3-state Potts model on the fcc lattice, with J₁, J₂, J₃, J₅ and J₆

The infinite fcc lattice consists of the integer points (x, y, z) with x + y + z even, with metric R² = x² + y² + z². Each site has one of 3 colours s, and H = Σ J δ(sᵢ, sⱼ), counting each pair once, with couplings labelled by symmetry class.

class | R² | example | pairs per site
1 | 2 | (0,0,0) to (1,1,0) | 6
2 | 4 | (0,0,0) to (2,0,0) | 3
3 | 6 | (0,0,0) to (2,1,1) | 12
5 | 10 | (0,0,0) to (3,1,0) | 12
6 | 12 | (0,0,0) to (2,2,2) | 4

Bound the ground-state energy per site, E₀, for (J₁, J₂, J₃, J₅, J₆) = (10, −3, −4, 3, 1), (5, 1, −5, −1, 5), (−20, 4, −7, 1, 1), (3, −1, 1, 1, −1), (8, 8, 2, 7, 7) and (10, 7, 7, −4, −4).

With spatial averages P = ⟨δ(sᵢ, sⱼ)⟩, the energy per site is E = 6J₁P₁ + 3J₂P₂ + 12J₃P₃ + 12J₅P₅ + 4J₆P₆. An inequality that holds in every state of a small cluster can be averaged over all the cluster's symmetry images. That makes it a linear constraint on these moments in any configuration, periodic or not. Below, a, b, c, … are the values on a cluster's sites, in order, and brackets give the classes of their pairs. Each step adds a constraint that the last optimum violates, and minimizes E again. The steps were picked from a wider search, with the final certificate known.

For (10, −3, −4, 3, 1), E = 60P₁ − 9P₂ − 48P₃ + 36P₅ + 4P₆. Term by term, E ≥ −57 at the moments (P₁, P₂, P₃, P₅, P₆) = (0, 1, 1, 0, 0).
On the triangle a (2,0,0), b (1,1,0), c (0,−1,1) [ab in class 1; ac, bc in 3], weights 1, 1, −1 give ⟨Σ N²⟩ = 3 + 2P₁ − 4P₃ ≥ 1, or L₁ = 1 + P₁ − 2P₃ ≥ 0. Here N is the total weight of the sites of one colour, and 3 integers with a given sum have the least Σ N² when as equal as possible. It was −1 at the last optimum; now linear programming gives E ≥ −33 at (0, 1, 1/2, 0, 0).
On the right triangle a (0,0,0), b (2,0,0), c (0,1,1) [ac in 1; ab in 2; bc in 3], weights 1, −1, 1 give ⟨Σ N²⟩ = 3 + 2P₁ − 2P₂ − 2P₃ ≥ 1, or L₂ = 1 + P₁ − P₂ − P₃ ≥ 0. It was −1/2; now E ≥ −57/2 at (0, 1/2, 1/2, 0, 0).
On the tetrahedron a (0,0,0), b (3,1,0), c (3,0,1), d (0,1,1) [ad, bc in 1; ab, ac, bd, cd in 5], unit weights give ⟨Σ N²⟩ = 4 + 4P₁ + 8P₅ ≥ 4+1+1, or L₃ = −1 + 2P₁ + 4P₅ ≥ 0. It was −1; now E ≥ −39/2 at (0, 1/2, 1/2, 1/4, 0).
On the regular tetrahedron a (0,0,0), b (1,1,0), c (1,0,1), d (0,1,1) [all pairs in class 1], unit weights give ⟨Σ N²⟩ = 4 + 12P₁ ≥ 4+1+1, or L₄ = −1 + 6P₁ ≥ 0. It was −1; now E ≥ −69/4 at (1/6, 7/12, 7/12, 1/6, 0).
On the tetrahedron a (0,1,−1), b (0,0,0), c (3,1,0), d (1,2,1) [ab in 1; ad, bd, cd in 3; ac, bc in 5], weights 1, 1, 1, −1 give ⟨Σ N²⟩ = 4 + 2P₁ − 6P₃ + 4P₅ ≥ 1+1, or L₅ = 1 + P₁ − 3P₃ + 2P₅ ≥ 0. It was −1/4; now E ≥ −14 at (1/6, 2/3, 1/2, 1/6, 0).
The certificate is E + 14 = 9L₂ + (5/2)L₃ + (11/2)L₄ + 13L₅ + 4P₆, in which no term is negative. From above, a search of periodic cells suggests colour 1 where 2x + z ≡ 0 mod 4; colour 2 for 1; otherwise colour 3 (4-site cell). Per cell 4 of 24, 8 of 12, 24 of 48, 8 of 48 and 0 of 16 pairs are alike, which matches the optimum, so E₀ = −14.
Relative to the ordering energy (a uniformly random configuration’s energy minus this one’s), 43/3 + 14 = 85/3, the gap went 152%, 67%, 51%, 19%, 11%, 0, and dropping one constraint reopens it to 11% (L₂), 5.9% (L₃), 19% (L₄) or 11% (L₅). For general couplings the multipliers are −3J₂ on L₂, (4J₃ + 6J₅ − J₂)/2 on L₃, (2J₁ + J₂ − 2J₅)/2 on L₄, J₂ − 4J₃ on L₅ and 4J₆ on P₆. Varying J₅ alone, the proof holds for 13/6 ≤ J₅ ≤ 17/2.

For (5, 1, −5, −1, 5), E = 30P₁ + 3P₂ − 60P₃ − 12P₅ + 20P₆. With L₁ to L₅, E ≥ −42 at (1/6, 0, 7/12, 1, 0).
On (0,0,0), (3,1,0), (1,−1,2) [ac in 3; ab in 5; bc in 6], weights −1, 1, 1 give ⟨Σ N²⟩ = 3 − 2P₃ − 2P₅ + 2P₆ ≥ 1, or L₆ = 1 − P₃ − P₅ + P₆ ≥ 0. It was −7/12; now E ≥ −35 at (1/6, 0, 7/12, 5/12, 0).
On the tetrahedron a (0,−1,−1), b (2,0,0), c (1,1,0), d (1,0,1) [bc, bd, cd in 1; ab, ac, ad in 3], weights −1, 1, 1, 1 give ⟨Σ N²⟩ = 4 + 6P₁ − 6P₃ ≥ 1+1, or L₇ = 1 + 3P₁ − 3P₃ ≥ 0. It was −1/4; now E ≥ −34 at (1/3, 0, 2/3, 1/3, 0).
On (0,0,0), (2,0,0), (1,2,1) [ab in 2; ac, bc in 3], weights 1, 1, −1 give ⟨Σ N²⟩ = 3 + 2P₂ − 4P₃ ≥ 1, or L₈ = 1 + P₂ − 2P₃ ≥ 0. It was −1/3; now E ≥ −33 at (1/3, 1/3, 2/3, 1/3, 0).
On a (1,2,−1), b (0,0,0), c (2,0,0), d (−1,1,0), e (1,2,1) [bd in 1; ae, bc in 2; ab, ac, ad, be, ce, de in 3; cd in 5], weights −1, 1, 1, 1, −1 give ⟨Σ N²⟩ = 5 + 2P₁ + 4P₂ − 12P₃ + 2P₅ ≥ 1, or L₉ = 2 + P₁ + 2P₂ − 6P₃ + P₅ ≥ 0. It was −2/3; now E ≥ −32 at (1/3, 2/3, 2/3, 1/3, 0).
The certificate is E + 32 = 9L₁ + (27/2)L₆ + (13/2)L₇ + (3/2)L₉ + (13/2)P₆. Take colour 1 where 2x + z ≡ 0, 1 mod 4; otherwise colour 2 (4-site cell). Per cell 8 of 24, 8 of 12, 32 of 48, 16 of 48 and 0 of 16 pairs are alike, which matches the optimum, so E₀ = −32.
Relative to the ordering energy, −19/3 + 32 = 77/3, the gap went 39%, 12%, 7.8%, 3.9%, 0, and dropping one constraint reopens it to 35% (L₆), 6.3% (L₇) or 3.9% (L₉). Dropping just L₁ costs nothing. As P₅ = 1/3 + L₁ − L₆ − (1/3)L₇ + P₆, any configuration within ε of E₀ has 1/3 − (2/27)ε ≤ P₅ ≤ 1/3 + (2/13)ε.

For (−20, 4, −7, 1, 1), E = −120P₁ + 12P₂ − 84P₃ + 12P₅ + 4P₆. With L₁ to L₉, E ≥ −1600/9 at (1, 1, 8/9, 1/3, 2/9).
On (0,0,0), (1,1,0), (2,2,2) [ab in 1; bc in 3; ac in 6], weights 1, −1, 1 give ⟨Σ N²⟩ = 3 − 2P₁ − 2P₃ + 2P₆ ≥ 1, or L₁₀ = 1 − P₁ − P₃ + P₆ ≥ 0. It was −2/3; now E ≥ −176 at (1, 1, 1, 1, 1).
The certificate is E + 176 = 12L₉ + 4L₁₀ + 128(1 − P₁) + 12(1 − P₂) + 8(1 − P₃). Take colour 1 everywhere. Per cell 6 of 6, 3 of 3, 12 of 12, 12 of 12 and 4 of 4 pairs are alike, which matches the optimum, so E₀ = −176.
Relative to the ordering energy, −176/3 + 176 = 352/3, the gap went 1.5%, 0, and dropping one constraint reopens it to 5.1% (L₉) or 1.5% (L₁₀). As P₆ = 1 + L₁₀ − (1 − P₁) − (1 − P₃), and P₆ ≤ 1 always, any configuration within ε of E₀ has 1 − (1/8)ε ≤ P₆ ≤ 1.

For (3, −1, 1, 1, −1), E = 18P₁ − 3P₂ + 12P₃ + 12P₅ − 4P₆. With L₁ to L₁₀, E ≥ −2 at (1/6, 1, 0, 1/6, 1).
On the sites of L₇, unit weights give ⟨Σ N²⟩ = 4 + 6P₁ + 6P₃ ≥ 4+1+1, or L₁₁ = −1 + 3P₁ + 3P₃ ≥ 0. It was −1/2; now E ≥ 0 at (1/6, 1, 1/6, 1/6, 1).
The certificate is E = 3L₃ + 4L₁₁ + 3(1 − P₂) + 4(1 − P₆). Take colour 1 at (0,0,0); colour 2 at (1,0,1); otherwise colour 3, with periods (2,0,0), (0,2,0), (0,0,2) (4-site cell). Per cell 4 of 24, 12 of 12, 8 of 48, 8 of 48 and 16 of 16 pairs are alike, which matches the optimum, so E₀ = 0.
Relative to the ordering energy, 35/3, the gap went 17%, 0, and dropping one constraint reopens it to 17% (L₃) or 17% (L₁₁). For general couplings the multipliers are 3J₅ on L₃, J₁ − 2J₃ − J₅ on L₄, 4J₃ on L₁₁, −3J₂ on (1 − P₂) and −4J₆ on (1 − P₆). Varying J₂ alone, the proof holds for J₂ ≤ 0. Above 0 the structure is beaten by colour 1 at (0,0,0), (2,0,0), (0,2,0), (3,0,1), (0,0,2); colour 2 at (1,1,0), (3,1,0), (1,3,0), (1,2,1), (1,1,2); otherwise colour 3, with periods (2,2,2), (2,−2,2), (−2,2,2) (16-site cell), with moments (1/6, 19/24, 1/6, 1/6, 1).

For (8, 8, 2, 7, 7), E = 48P₁ + 24P₂ + 24P₃ + 84P₅ + 28P₆. With L₁ to L₁₁, E ≥ 23 at (1/3, 0, 0, 1/12, 0).
On the tetrahedron a (1,2,−1), b (2,0,0), c (−1,0,1), d (0,2,2) [ab, cd in 3; ad, bc in 5; ac, bd in 6], unit weights give ⟨Σ N²⟩ = 4 + 4P₃ + 4P₅ + 4P₆ ≥ 4+1+1, or L₁₂ = −1 + 2P₃ + 2P₅ + 2P₆ ≥ 0. It was −5/6; now E ≥ 30 at (1/6, 0, 1/3, 1/6, 0).
On a (0,0,0), b (1,1,0), c (3,1,0), d (0,2,0) [ab, bd in 1; ad, bc in 2; ac, cd in 5], unit weights give ⟨Σ N²⟩ = 4 + 4P₁ + 4P₂ + 4P₅ ≥ 4+1+1, or L₁₃ = −1 + 2P₁ + 2P₂ + 2P₅ ≥ 0. It was −1/3; now E ≥ 34 at (1/6, 1/6, 1/3, 1/6, 0).
On a (1,0,−1), b (0,0,0), c (2,0,0), d (1,3,0), e (1,0,1) [ab, ac, be, ce in 1; ae, bc in 2; ad, bd, cd, de in 5], unit weights give ⟨Σ N²⟩ = 5 + 8P₁ + 4P₂ + 8P₅ ≥ 4+4+1, or L₁₄ = −1 + 2P₁ + P₂ + 2P₅ ≥ 0. It was −1/6; now E ≥ 109/3 at (1/2, 0, 5/12, 0, 1/12).
On a (1,0,−1), b (0,0,0), c (3,1,0), d (0,2,0), e (1,0,1) [ab, be in 1; ae, bd in 2; ac, ad, ce, de in 3; bc, cd in 5], weights −1, 1, 1, 1, −1 give ⟨Σ N²⟩ = 5 − 4P₁ + 4P₂ − 8P₃ + 4P₅ ≥ 1, or L₁₅ = 1 − P₁ + P₂ − 2P₃ + P₅ ≥ 0. It was −1/3; now E ≥ 258/7 at (5/14, 1/7, 3/7, 1/14, 0).
On a (1,1,−2), b (0,0,0), c (2,0,0), d (0,2,0), e (2,2,0), f (1,0,1), g (0,1,1), k (2,1,1), l (1,2,1), with [ab] for δ(a, b), add these lines, whose means follow the arrows:
  4([fg] + [fk] + [gl] + [kl]) − 2([bf] + [bg] + [cf] + [ck] + [dg] + [dl] + [ek] + [el]) → 0, in class 1
  4([fl] + [gk]) + [bc] + [bd] + [ce] + [de] → 12P₂
  −2([bk] + [bl] + [cg] + [cl] + [df] + [dk] + [ef] + [eg]) − 4([ab] + [ac] + [ad] + [ae]) → −32P₃
  8([af] + [ag] + [ak] + [al]) → 32P₅
Over 3⁹ states the least sum is −8, so L₁₆ = 2 + 3P₂ − 8P₃ + 8P₅ ≥ 0. It was −3/7; now E ≥ 37 at (1/2, 0, 1/4, 0, 1/4).
The certificate is E − 37 = (3/2)L₃ + 14L₁₂ + (45/2)L₁₄ + (1/2)L₁₆ + P₅. Take colour 1 where x + y − z ≡ 0 mod 3; colour 2 for 1; otherwise colour 3 (3-site cell). Per cell 9 of 18, 0 of 9, 9 of 36, 0 of 36 and 3 of 12 pairs are alike, which matches the optimum, so E₀ = 37.
Relative to the ordering energy, 208/3 − 37 = 97/3, the gap went 43%, 22%, 9.3%, 2.1%, 0.44%, 0, and dropping one constraint reopens it to 2.1% (L₃), 40% (L₁₂), 9.3% (L₁₄) or 0.44% (L₁₆). The simpler choice of colour 1 where x + y − z ≡ 0 mod 4; otherwise colour 2 (2-site cell) has moments (1/2, 0, 1/2, 1/2, 0), so the certificate's nonzero terms are L₃ = 2, L₁₂ = 1, L₁₄ = 1, L₁₆ = 2 and P₅ = 1/2, and it lies (3/2)·2 + 14·1 + (45/2)·1 + (1/2)·2 + 1/2 = 41 above the lower bound.

For (10, 7, 7, −4, −4), E = 60P₁ + 21P₂ + 84P₃ − 48P₅ − 16P₆. With L₁ to L₁₆, E ≥ −44 at (1/3, 0, 0, 1, 1).
On (0,0,0), (3,1,0), (0,1,1) [ac in 1; ab, bc in 5], weights 1, −1, 1 give ⟨Σ N²⟩ = 3 + 2P₁ − 4P₅ ≥ 1, or L₁₇ = 1 + P₁ − 2P₅ ≥ 0. It was −2/3; now E ≥ −28 at (1/3, 0, 0, 2/3, 1).
On the sites of L₆, weights 1, −1, 1 give ⟨Σ N²⟩ = 3 + 2P₃ − 2P₅ − 2P₆ ≥ 1, or L₁₈ = 1 + P₃ − P₅ − P₆ ≥ 0. It was −2/3; now E ≥ −52/3 at (1/3, 0, 0, 2/3, 1/3).
On the tetrahedron a (−2,0,0), b (1,1,0), c (1,0,1), d (0,2,2) [bc in 1; bd, cd in 3; ab, ac in 5; ad in 6], weights −1, 1, 1, 1 give ⟨Σ N²⟩ = 4 + 2P₁ + 4P₃ − 4P₅ − 2P₆ ≥ 1+1, or L₁₉ = 1 + P₁ + 2P₃ − 2P₅ − P₆ ≥ 0. It was −1/3; now E ≥ −12 at (1/3, 0, 0, 2/3, 0).
On a (0,1,−1), b (2,1,−1), c (0,0,0), d (2,0,0), e (1,1,0), f (1,0,1), g (1,2,1) [ac, ae, bd, be, ce, cf, de, df, ef, eg in 1; ab, cd, fg in 2; ad, af, ag, bc, bf, bg, cg, dg in 3], unit weights give ⟨Σ N²⟩ = 7 + 20P₁ + 6P₂ + 16P₃ ≥ 9+4+4, or L₂₀ = −5 + 10P₁ + 3P₂ + 8P₃ ≥ 0. It was −5/3; now E ≥ −6 at (1/2, 0, 0, 3/4, 0).
On a (0,1,−1), b (2,1,−1), c (1,−1,0), d (0,0,0), e (2,0,0), f (1,0,1), g (1,2,1), add:
  [ad] + [be] + [cd] + [ce] + [cf] + [df] + [ef] → 7P₁
  [ab] + [de] + [fg] → 3P₂
  [ac] + [ae] + [af] + [ag] + [bc] + [bd] + [bf] + [bg] + [dg] + [eg] → 10P₃
  [cg] → P₅
Over 3⁷ states the least sum is 5, so L₂₁ = −5 + 7P₁ + 3P₂ + 10P₃ + P₅ ≥ 0. It was −3/4; now E ≥ −12/5 at (3/5, 0, 0, 4/5, 0).
On the tetrahedron a (0,0,0), b (3,1,0), c (0,2,0), d (1,1,2) [ac in 2; ad, cd in 3; bd in a further class 4, with R² = 8; ab, bc in 5], weights 1, −1, 1, 1 give ⟨Σ N²⟩ = 4 + 2P₂ + 4P₃ − 4P₅ − 2P₄ ≥ 1+1, or 1 + P₂ + 2P₃ − 2P₅ − P₄ ≥ 0. On a (1,0,−1), b (0,1,−1), c (2,0,0), d (0,2,0), e (2,2,0), f (1,0,1), g (0,1,1) [ab, ac, bd, cf, dg, fg in 1; af, bg, ce, de in 2; ad, ae, ag, bc, be, bf, cg, df, ef, eg in 3; cd in 4], unit weights give ⟨Σ N²⟩ = 7 + 12P₁ + 8P₂ + 20P₃ + 2P₄ ≥ 9+4+4, or −5 + 6P₁ + 4P₂ + 10P₃ + P₄ ≥ 0. Adding these two cancels P₄ and leaves L₂₂ = −4 + 6P₁ + 5P₂ + 12P₃ − 2P₅ ≥ 0. It was −2; now E ≥ 5/4 at (1/4, 0, 5/16, 5/8, 5/8).
On a (1,2,−1), b (0,0,0), c (3,1,0), d (3,0,1), e (0,1,1), add:
  [be] + [cd] → 2P₁
  [ab] + [ae] − [ac] → P₃
  −([bc] + [bd] + [ce] + [de]) → −4P₅
  −[ad] → −P₆
Over 3⁵ states the least sum is −2, so L₂₃ = 2 + 2P₁ + P₃ − 4P₅ − P₆ ≥ 0. It was −5/16; now E ≥ 108/55 at (31/110, 4/11, 3/22, 63/110, 9/22).
The certificate is E − 108/55 = (476/55)L₁₉ + (6/55)L₂₀ + (174/55)L₂₁ + (123/55)L₂₂ + (404/55)L₂₃. Take colour 1 where z ≡ 0 mod 3; colour 2 for 1; otherwise colour 3 (3-site cell). Per cell 6 of 18, 6 of 9, 0 of 36, 24 of 36 and 0 of 12 pairs are alike, and the moments are (1/3, 2/3, 0, 2/3, 0), so 108/55 ≤ E₀ ≤ 2. The gap, (6/55)·(1/3) = 2/55, comes from L₂₀ = 1/3. The search did not close it.
Relative to the ordering energy, 101/3 − 2 = 95/3, the gap went 145%, 95%, 61%, 44%, 25%, 14%, 2.4%, 0.11%, and dropping one constraint widens it to 5.5% (L₁₉), 0.21% (L₂₀), 1.5% (L₂₁), 14% (L₂₂) or 2.4% (L₂₃). The simpler choice of colour 1 where x + y − z ≡ 0 mod 4; otherwise colour 2 (2-site cell) has moments (1/2, 0, 1/2, 1/2, 0), so the certificate's nonzero terms are L₁₉ = 3/2, L₂₀ = 4, L₂₁ = 4, L₂₂ = 4 and L₂₃ = 3/2, and it lies (476/55)·(3/2) + (6/55)·4 + (174/55)·4 + (123/55)·4 + (404/55)·(3/2) = 2532/55 above the lower bound.

The searches whose results were kept took 2 s.